Weighted clusters for the spin-1 Heisenberg model on a modulated body-centred cubic lattice, J = (−0.3, 1, 0.6)

Spins 1 sit on an infinite body-centred cubic lattice with a periodic pattern of couplings. Its 3D cell has four sites (A1 to A4), and A2(0,1,0) is A2 shifted by (0,1,0) cells. Each cell's 16 bonds form three symmetry classes:
class 1, J₁ = −0.3: A1–A2, A1–A3, A2–A4, A3–A4 (making squares)
class 2, J₂ = 1: A1–A2(0,1,0), A1–A3(1,1,1), A2–A4(1,1,1), A3–A4(0,1,0) (making squares)
class 3, J₃ = 0.6: A1–A2(−1,0,0), A1–A2(0,1,1), A1–A3(0,0,1), A1–A3(0,1,1), A2–A4(1,0,0), A2–A4(1,1,0), A3–A4(0,0,−1), A3–A4(1,1,0) (making sheets)
H = Σ J Sᵢ·Sⱼ counts each bond once, with ħ = 1. Bound the ground-state energy per site, e.

Bounds are rounded outwards (lower ones down, upper ones up). Unless stated otherwise, gaps and percentages come from the printed numbers.

Let c₁, c₂, c₃ be the means of ⟨S·S⟩ over each class. Then e = −0.3 c₁ + c₂ + 1.2 c₃. Adding angular momenta shows −c₁ ≥ −1 on a bond, 2c₂ + 2c₃ ≥ −5 on a four-arm star (A1, A2(−1,0,0), A2(0,1,0), A3(0,0,1), A3(1,1,1)) and 2c₂ + 4c₃ ≥ −7 on a six-arm star (A1, A2(−1,0,0), A2(0,1,0), A3(0,0,1), A2(0,1,1), A3(0,1,1), A3(1,1,1)). Multiplying by 0.3, 0.4 and 0.1 and summing gives e ≥ −3.0000.

Any state bounds e from above. These repeat a unit along the given cell vectors, perhaps with commuting or disjoint gates on top, so that interval arithmetic can evaluate them on the infinite lattice.
optimized unit | repeated by | e ≤
four unentangled spins | (1,0,0) (0,1,0) (0,0,1) | −1.9 + 10⁻⁶
four spins with 16 commuting gates exp(−iθSᶻSᶻ), one a bond, in local axes | (1,0,0) (0,1,0) (0,0,1) | −2.1471
one 8-site cluster | (1,1,1) (1,0,−1) (0,1,0) | −2.0735
one 8-site cluster joined by two 3-site and one 2-site gate | (1,1,0) (1,0,1) (0,1,1) | −2.1109

For Anderson's cluster bound, spread one cell's total couplings, −1.2 for c₁, 4 for c₂ and 4.8 for c₃, over the matching terms in a cluster, to make an operator W. Averaged over its symmetry copies, ⟨W⟩ = 4e in the ground state, so e ≥ λ/4 for its lowest eigenvalue λ. The weights can be tuned, and other terms added with weights that cancel over equivalent places, since neither changes that average. These are five of 38 clusters tried with tuned weights, each the best trade-off of bound and simplicity in its size range, except IV, picked as a weaker contrast:
I, a square with one of its 22 neighbours: A1, A3, A1(0,0,−1), A2(0,1,0), A4(1,1,0)
II, a square with two of its 22 neighbours: A1, A3, A1(0,0,−1), A2(0,1,0), A4(1,1,0), A2(0,0,−1)
III, A1 with six of its eight neighbours and one further site: A1, A2(−1,0,0), A3(0,0,1), A4(0,1,1), A2(0,1,1), A3(0,1,1), A2(0,1,0), A3(1,1,1)
IV, a class-3 square with four of its 20 neighbours: A1, A2(−1,0,0), A4(0,1,0), A3(0,1,1), A3, A1(−1,0,0), A2(0,1,0), A4(0,1,1)
V, A1 with six of its eight neighbours and three further sites: A1, A2(−1,0,0), A3(0,0,1), A4(0,1,1), A2(0,1,1), A3(0,1,1), A2(0,1,0), A3(1,1,1), A4(0,1,0), A4(1,1,1)

The table has certified lower bounds on e, with the number of free weights in brackets. The gap is from a row's best bound to the best trial state's energy, relative to that energy's magnitude, 2.1471.
cluster | sites | bonds by class | equal weights | tuned weights | added pair terms | added four-site terms | gap | seconds
I | 5 | 1+1+4 | −3.0524 | −2.8177 (3) | −2.6830 (8) | −2.6830 (9) | 25% | 0.1
II | 6 | 2+2+4 | −2.8769 | −2.6764 (5) | −2.6744 (16) | −2.6728 (29) | 24% | 0.2
III | 8 | 2+4+4 | −2.5196 | −2.4718 (2) | −2.3959 (8) | none free | 12% | 1
IV | 8 | 4+4+4 | −2.6712 | none free | −2.6709 (2) | none free | 24% | 0.3
V | 10 | 4+4+8 | −2.5828 | −2.3587 (5) | −2.3038 (18) | not run | 7.3% | 31
On V, tuned weights close 51% of the gap from −2.5828 and added pair terms 13%.

Number the sites of V from 1 to 10. Each row's terms share its weight evenly.
for | terms | equal weight | mean in a ground state of that W | tuned weight
c₁ | 4–5, 4–6 | −0.6 | −0.493 | −0.54
c₁ | 7–9, 8–10 | −0.6 | −0.462 | −0.66
c₂ | 1–7, 1–8 | 2 | −1.275 | 3.43
c₂ | 2–4, 3–4 | 2 | −1.446 | 0.57
c₃ | 1–2, 1–3 | 1.2 | −0.899 | 2.13
c₃ | 1–5, 1–6 | 1.2 | −0.893 | 1.97
c₃ | 2–9, 3–10 | 1.2 | −1.112 | 0.4
c₃ | 5–10, 6–9 | 1.2 | −1.649 | 0.3
Equal weights let c₃ be −1.649 on 5–10 but −0.893 on the equivalent 1–5. Tuning gives these two terms the weights 0.15 and 0.99, and both means become −1.004 in a mixture of the tuned W's lowest states. For total Sᶻ = 2, 3, 4, 5, 6, W's lowest levels are −9.4355, −9.4355, −9.4355, −9.4209, −9.3291, and no other sector goes below the least of them. With these rounded weights, interval Cholesky factorization proves W ≥ −9.4355, so e ≥ −2.3589. The table's −2.3587 comes from a separate certificate, with the weights tuned to seven decimals.

That optimum still tells apart operators that the lattice makes equivalent. Added terms equalize the sets (a), (b) and (c) in turn, each the best of up to four tried, using three of the 13 further free weights.
set | added terms | mean just before its turn | weight
(a) | S·S on 1–9, 1–10 | 0.596 | −0.39
(a) | S·S on 2–6, 3–5 | 0.794 | 0.39
(b) | S·S on 1–4 | 0.718 | −1
(b) | S·S on 5–8, 6–7 | 0.839 | 1
(c) | S·S on 2–7, 3–8 | 0.864 | 0.98
(c) | S·S on 4–9, 4–10 | 0.499 | −0.98
The eight earlier weights are now −0.73, −0.47, 3.89, 0.11, 2.11, 2.76, −0.19, 0.12. With this rounding, W ≥ −9.2268, so e ≥ −2.3067, a gain of 0.0522. With unrounded weights, the three steps bring 67%, 7% and 26% of the gain. The table's −2.3038 comes from a separate certificate, with all 18 free weights tuned to seven decimals.

The best lower bound is the table's entry for V with added pair terms, whose certificate isn't printed. So −2.3038 ≤ e ≤ −2.1471, which is 0.2471 to 0.4038 below the unentangled state's −1.9.
uncertified mean | optimum of cluster V | best trial state | difference × coefficient in e
c₁ | −0.5592 | −0.8098 | 0.0752
c₂ | −1.2449 | −1.1559 | 0.0890
c₃ | −1.0222 | −1.0285 | −0.0076
The last column adds up to 0.1566, which differs from cluster V's gap of 0.1567 owing to rounding.

Retuning cluster III, without added terms, at other values of J₁ gives these bounds, beside its uncertified means:
J₁ | e ≥ | c₁ | c₂ | c₃
−0.9 | −2.7972 | 0.71 | −1.08 | −0.89
−0.7 | −2.6631 | 0.62 | −1.14 | −0.90
−0.5 | −2.5503 | 0.50 | −1.20 | −0.92
−0.1 | −2.4976 | −0.59 | −1.26 | −1.08
0.1 | −2.7034 | −1.19 | −1.25 | −1.11
0.5 | −3.2063 | −1.30 | −1.18 | −1.15
Used as a trial state at another J₁, the original ground state has energy e + (c₁)(J₁ + 0.3), which can't be below that row's bound. Since e ≤ −2.1471, J₁ = 0.5 gives c₁ ≥ (−3.2063 + 2.1471)/0.8 ≥ −1.324.